Building Bazley's bound for ¹Σ⁺, ³Σ⁺ and ³Π in BH₂⁵⁺ (line with spacings R and 2R, R = 1 bohr)

Two electrons move in the continuum around fixed nuclei: H(1), B and H(2) lie on a line in that order, with spacings R and 2R, where R = 1. In atomic units Ĥ = h₁ + h₂ + 1/r₁₂, with h = −∇²/2 − 1/r_H(1) − 5/r_B − 1/r_H(2). Energies omit the nuclear repulsion, 5/1 + 5/2 + 1/3 ≈ 7.833. The point group is C∞v, of whose rotations about the z axis only multiples of 45° are used to sort the states. In each of the sectors ¹Σ⁺ (totally symmetric), ³Σ⁺ and ³Π (transforming like x), the levels are E₀ ≤ E₁ ≤ …, with each multiplet counted once. Which configurations carry the lower bound on E₀?

Bounds are rounded outwards (lower ones down, upper ones up). Gaps and percentages come from the printed numbers.

The states of h below −1.23 are counted by the eigenvalues above 1 of its Birman–Schwinger kernel. Expanding that in 1950 Sturmians, with a bound on the rest, shows that eigenvalue number 31 is at most 0.933, so there are only 30: 10×σ + 6×π + 3×δ + φ. Gaussian orbitals |i⟩ approximate those, and 5×σ + 3×π + δ more, marked °, allow for correlation. Bounds on their residuals prove h ≥ Σ eᵢ|i⟩⟨i| − 1.23(1 − P), where P projects on all 43. These are the main ones used below, with their radius about the centre of charge, their mean inverse distance from each kind of centre (which shows where they sit) and their e:

orbital | √⟨r²⟩ | ⟨1/r_H(1)⟩ | ⟨1/r_B⟩ | ⟨1/r_H(2)⟩ | e
1σ | 0.377 | 1.01 | 5.00 | 0.50 | −14.006
2σ | 1.14 | 1.70 | 1.32 | 0.40 | −5.028
1π | 1.04 | 0.84 | 1.31 | 0.47 | −4.409
3σ | 1.18 | 0.60 | 1.26 | 0.70 | −4.389
4σ | 1.9 | 0.56 | 0.68 | 1.14 | −2.893
5σ | 2.0 | 0.81 | 0.76 | 0.47 | −2.474
2π | 1.8 | 0.64 | 0.66 | 0.52 | −2.473
6σ | 2.5 | 0.61 | 0.65 | 0.37 | −2.264
3π | 2.3 | 0.52 | 0.65 | 0.37 | −2.228
9σ | 3.7 | 0.42 | 0.41 | 0.29 | −1.407
10σ | 4.2 | 0.36 | 0.39 | 0.25 | −1.331
6π | 4.0 | 0.33 | 0.39 | 0.25 | −1.323
7π° | 2.4 | 0.68 | 0.94 | 0.40 | −0.412
13σ° | 1.9 | 0.90 | 1.65 | 0.42 | −0.047
9π° | 0.71 | 0.98 | 3.49 | 0.49 | 5.475
15σ° | 0.65 | 1.12 | 7.54 | 0.54 | 7.454

Without repulsion a configuration has its bare energy, the sum of its e. A state with an electron outside P is only known to lie above −14.006 − 1.23 = −15.236, a ceiling on every bound from these orbitals. Bazley's projection restores part of the repulsion: by Cauchy–Schwarz, 1/r₁₂ is at least the operator that is (Q r₁₂ Q)⁻¹ on a set Q of configurations and 0 elsewhere, so that replacement lowers every level. A bound is set either by an eigenvalue of the matrix inside Q or by something left outside. Q starts from the lowest configuration. Each later step adds the lowest one outside if that holds the bound down, and otherwise the one that gains most at that step. The first few give a certificate: with their bare energies D on a diagonal and a rounded matrix M ≥ Q r₁₂ Q, completing squares in D + M⁻¹ − x leaves as many negative ones as there are eigenvalues below x. That is done with the exact M⁻¹ and shown rounded, without terms under 0.0005, and rounding M and x can leave it a little below the table's row for the same configurations. The conclusions use each table's last row, and not these short certificates.

¹Σ⁺ has 15·16/2 (σ⊗σ) + 9·10/2 (π⊗π) + 4·5/2 (δ⊗δ) + 1·2/2 (φ⊗φ) = 176 configurations. From above, 128 correlated Gaussians give −25.0377, which leaves 2.9743 to recover from bare (1σ)².

added to Q | its bare energy | bound set by | E₀ ≥ | recovered
(1σ)² | −14.006 − 14.006 = −28.012 | Q's matrix | −25.728 | 76.8%
1σ 3σ | −14.006 − 4.389 = −18.395 | Q's matrix | −25.677 | 78.5%
1σ 15σ° | −14.006 + 7.454 = −6.552 | Q's matrix | −25.619 | 80.5%
1σ 2σ | −14.006 − 5.028 = −19.034 | Q's matrix | −25.595 | 81.3%
1σ 6σ | −14.006 − 2.264 = −16.270 | Q's matrix | −25.570 | 82.1%
1σ 13σ° | −14.006 − 0.047 = −14.053 | Q's matrix | −25.543 | 83.0%
1σ 10σ | −14.006 − 1.331 = −15.337 | Q's matrix | −25.517 | 83.9%
all 176 |  | Q's matrix | −25.257 | 92.6%

For the first three, with x = −25.627:

rows of M | rows of M⁻¹, to four decimals | diagonal of D + M⁻¹ − x
0.439  −0.112  −0.072 | 2.3998  0.2514  0.3519 | 0.0148
−0.112  1.177  −0.077 | 0.2514  0.8839  0.1578 | 8.1159
−0.072  −0.077  0.546 | 0.3519  0.1578  1.9002 | 20.9752

The quadratic form is about 20.975(v₃ + 0.017v₁ + 0.008v₂)² + 8.115(v₂ + 0.031v₁)² + 0.0012v₁². Outside Q nothing is below 1σ 2σ at −19.034, so E₀ ≥ −25.627, against the table's −25.619.

³Σ⁺ has 15·14/2 (σ⊗σ) + 9·8/2 (π⊗π) + 4·3/2 (δ⊗δ) = 147 configurations. From above, 256 correlated Gaussians give −17.9506, which leaves 1.0834 to recover from bare 1σ 2σ.

added to Q | its bare energy | bound set by | E₀ ≥ | recovered
1σ 2σ | −14.006 − 5.028 = −19.034 | 1σ 3σ | −18.395 | 59.0%
1σ 3σ | −14.006 − 4.389 = −18.395 | Q's matrix | −18.078 | 88.2%
1σ 5σ | −14.006 − 2.474 = −16.480 | Q's matrix | −18.061 | 89.8%
1σ 6σ | −14.006 − 2.264 = −16.270 | Q's matrix | −18.050 | 90.8%
1σ 13σ° | −14.006 − 0.047 = −14.053 | Q's matrix | −18.040 | 91.7%
1σ 10σ | −14.006 − 1.331 = −15.337 | Q's matrix | −18.032 | 92.5%
1σ 9σ | −14.006 − 1.407 = −15.413 | Q's matrix | −18.024 | 93.2%
all 147 |  | Q's matrix | −17.966 | 98.6%

For the first three, with x = −18.063:

rows of M | rows of M⁻¹, to four decimals | diagonal of D + M⁻¹ − x
1.046  −0.044  −0.218 | 0.9833  0.0536  0.1201 | 0.0123
−0.044  1.202  −0.176 | 0.0536  0.8465  0.0862 | 0.5145
−0.218  −0.176  1.863 | 0.1201  0.0862  0.5590 | 2.1420

The quadratic form is about 2.142(v₃ + 0.056v₁ + 0.040v₂)² + 0.511(v₂ + 0.095v₁)² + 0.0009v₁². Outside Q nothing is below 1σ 4σ at −16.899, so E₀ ≥ −18.063, against the table's −18.061.

³Π has 15·9 (σ⊗π) + 9·4 (π⊗δ) + 4·1 (δ⊗φ) = 175 configurations. From above, 128 correlated Gaussians give −17.2979, which leaves 1.1171 to recover from bare 1σ 1π.

added to Q | its bare energy | bound set by | E₀ ≥ | recovered
1σ 1π | −14.006 − 4.409 = −18.415 | Q's matrix | −17.437 | 87.5%
1σ 3π | −14.006 − 2.228 = −16.234 | Q's matrix | −17.405 | 90.4%
1σ 7π° | −14.006 − 0.412 = −14.418 | Q's matrix | −17.392 | 91.6%
1σ 6π | −14.006 − 1.323 = −15.329 | Q's matrix | −17.374 | 93.2%
1σ 9π° | −14.006 + 5.475 = −8.531 | Q's matrix | −17.366 | 93.9%
1π 3σ | −4.409 − 4.389 = −8.798 | Q's matrix | −17.360 | 94.4%
3σ 9π° | −4.389 + 5.475 = 1.086 | Q's matrix | −17.358 | 94.6%
all 175 |  | Q's matrix | −17.312 | 98.7%

For the first three, with x = −17.393:

rows of M | rows of M⁻¹, to four decimals | diagonal of D + M⁻¹ − x
1.022  −0.309  −0.134 | 1.0413  0.1640  0.1013 | 0.0193
−0.309  2.170  −0.336 | 0.1640  0.4995  0.0987 | 1.6585
−0.134  −0.336  1.922 | 0.1013  0.0987  0.5446 | 3.5196

The quadratic form is about 3.520(v₃ + 0.029v₁ + 0.028v₂)² + 1.656(v₂ + 0.097v₁)² + 0.0007v₁². Outside Q nothing is below 1σ 2π at −16.479, so E₀ ≥ −17.393, against the table's −17.392.

Taking out of the full Q every configuration with an orbital of one symmetry lowers the bounds by:

orbitals | ¹Σ⁺ | ³Σ⁺ | ³Π
σ | 2.755 (to bare (1σ)²) | 1.068 (to bare 1σ 2σ) | 1.103 (to bare 1σ 1π)
π | 0.092 | 0.011 | 1.103 (to bare 1σ 1π)
δ | 0.002 | under 0.001 | 0.012
φ | under 0.001 | unused | under 0.001

The full bounds took 46 s. In the vector that attains each (uncertified), the slack comes from the projected repulsion and from replacing h by e. Those two parts reach from the unrounded bound up to that vector's own true energy, and so need not add up to the gap to the Gaussians' upper bound. That gap is also given relative to the ionization energy (the ion's ground energy, from a separate trial function, less this level's upper bound: −14.002 + 25.037 = 11.035 for ¹Σ⁺, −14.002 + 17.950 = 3.948 for ³Σ⁺, −14.002 + 17.297 = 3.295 for ³Π).

sector | leading weights | true − projected repulsion | ⟨h₁ + h₂⟩ − bare | gap
¹Σ⁺ | (1σ)² 0.992, 1σ 3σ 0.0029, 1σ 2σ 0.0012 | 2.8791 − 2.6604 = 0.2187 | 0.0163 | 0.2193 (2.0%)
³Σ⁺ | 1σ 2σ 0.978, 1σ 3σ 0.0083, 1σ 5σ 0.0059 | 1.0303 − 1.0202 = 0.0101 | 0.0113 | 0.0154 (0.39%)
³Π | 1σ 1π 0.976, 1σ 3π 0.018, 1σ 7π° 0.0021 | 1.0499 − 1.0408 = 0.0091 | 0.0060 | 0.0141 (0.43%)